Barta's bound for the Heisenberg model on a 12-site fragment of the square lattice

For 12 spins 1/2, H = Σ Sᵢ·Sⱼ over 15 bonds: 1–2, 1–4, 2–5, 3–4, 4–5, 4–6, 5–7, 6–7, 6–9, 7–10, 8–9, 9–10, 9–11, 10–12, 11–12. Bound the lowest energy E with total Sᶻ = 1, and the step from E to the lowest energy with Sᶻ = 2.

Bounds are rounded outwards (lower ones down, upper ones up) unless marked “about”. Errors and the step's range come from the printed bounds.

Rotating the sublattice {2,4,7,9,12} by π about z (Marshall) makes every exchange element −1/2, so E ≥ min Hψ/ψ for any ψ > 0 on the 792 configurations with 5 spins down. By Lieb–Mattis the ground state has spin (7 − 5)/2 = 1, so E is its energy. If a counts antiparallel bonds, ψ = 1 has Hψ/ψ = 3.75 − a. As a is at most 15 and averages 15×2×5×7/(12×11) = 175/22, −11.25 ≤ E ≤ −4.204.

Take ψ = tᵃ with t = 1.3. Exchanging an antiparallel bond's spins adds −½t^(the change in a) to the diagonal energy. The worst configuration at each a:
a | configurations | down spins of the worst | Hψ/ψ
15 | 1 | {2,4,7,9,12} | −3.75 − ½(2t⁻² + 4t⁻³ + 5t⁻⁴ + 4t⁻⁵) ≥ −6.667
13 | 3 | {2,4,7,9,11} | −2.75 − ½(t² + 2t⁻¹ + 2t⁻² + 3t⁻³ + 3t⁻⁴ + 2t⁻⁵) ≥ −6.434
12 | 20 | {2,4,7,8,12} | −2.25 − ½(t³ + 1 + t⁻¹ + 3t⁻² + 3t⁻³ + 2t⁻⁴ + t⁻⁵) ≥ −6.289
11 | 37 | {2,4,6,9,12} | −1.75 − ½(t⁴ + 6t⁻¹ + 4t⁻²) ≥ −6.670
10 | 76 | {2,4,6,9,10} | −1.25 − ½(2t² + 2t + 1 + 3t⁻¹ + 2t⁻²) ≥ −6.486
9 | 147 | {2,4,6,9,11} | −0.75 − ½(t⁴ + t³ + t² + t + 3t⁻¹ + 2t⁻²) ≥ −6.518
8 | 192 | {1,4,6,9,10} | −0.25 − ½(t³ + 3t² + 3t + 1) ≥ −6.334
7 | 162 | {1,4,6,9,11} | 0.25 − ½(t⁴ + 2t³ + 2t² + 2t) ≥ −6.366
6 | 94 | {1,2,7,10,12} | 0.75 − ½(t⁵ + t⁴ + 2t² + t + 1) ≥ −5.375
5 | 46 | {2,5,7,10,12} | 1.25 − ½(2t⁵ + t⁴ + 2t²) ≥ −5.581
4 | 12 | {3…7} | 1.75 − ½(t⁵ + 2t⁴ + t³) ≥ −4.062
2 | 2 | {1…5} | 2.75 − ½(t⁵ + t⁴) ≥ −0.535
So E ≥ −6.670. Raising t worsens the row a = 11, and lowering it a = 15. Numerically, those values of a hold 14% and 22% of the true state's weight.

For comparison, H is the sum of the stars of 2, 3 and 4 bonds around {2,4,7,9,12}, with the minima −(2 + 2)/4, −(3 + 2)/4 and −(4 + 2)/4, so E ≥ −2×1 − 1.25 − 2×1.5 = −6.25.

The eigenvector certifies −5.86191 ≤ E ≤ −5.86190. Barta's and Rayleigh's bounds, each optimized, with parameters counted after symmetry and errors relative to that upper end:
  tᵃ (1 parameter): −6.669 (14%) and −5.442 (7.2%)
  a factor per bond and site (14 parameters): −6.144 (4.8%) and −5.687 (3.0%)
  + pairs at distance 2 (25 parameters, 0.1 s): −6.067 (3.5%) and −5.808 (0.92%)
  + all pairs (35 parameters, 0.3 s): −6.008 (2.5%) and −5.847 (0.25%)
Rayleigh's best t is about 1.461, and at its unrounded value Barta's bound is about −9.8.

With 4 spins down, such functions give [−5.161, −4.932]. So by them alone the step lies between −5.161 + 5.847 = 0.686 and −4.932 + 6.008 = 1.076. That sector's eigenvector certifies [−4.95597, −4.95596], and the two eigenvectors narrow the difference to [0.90593, 0.90595].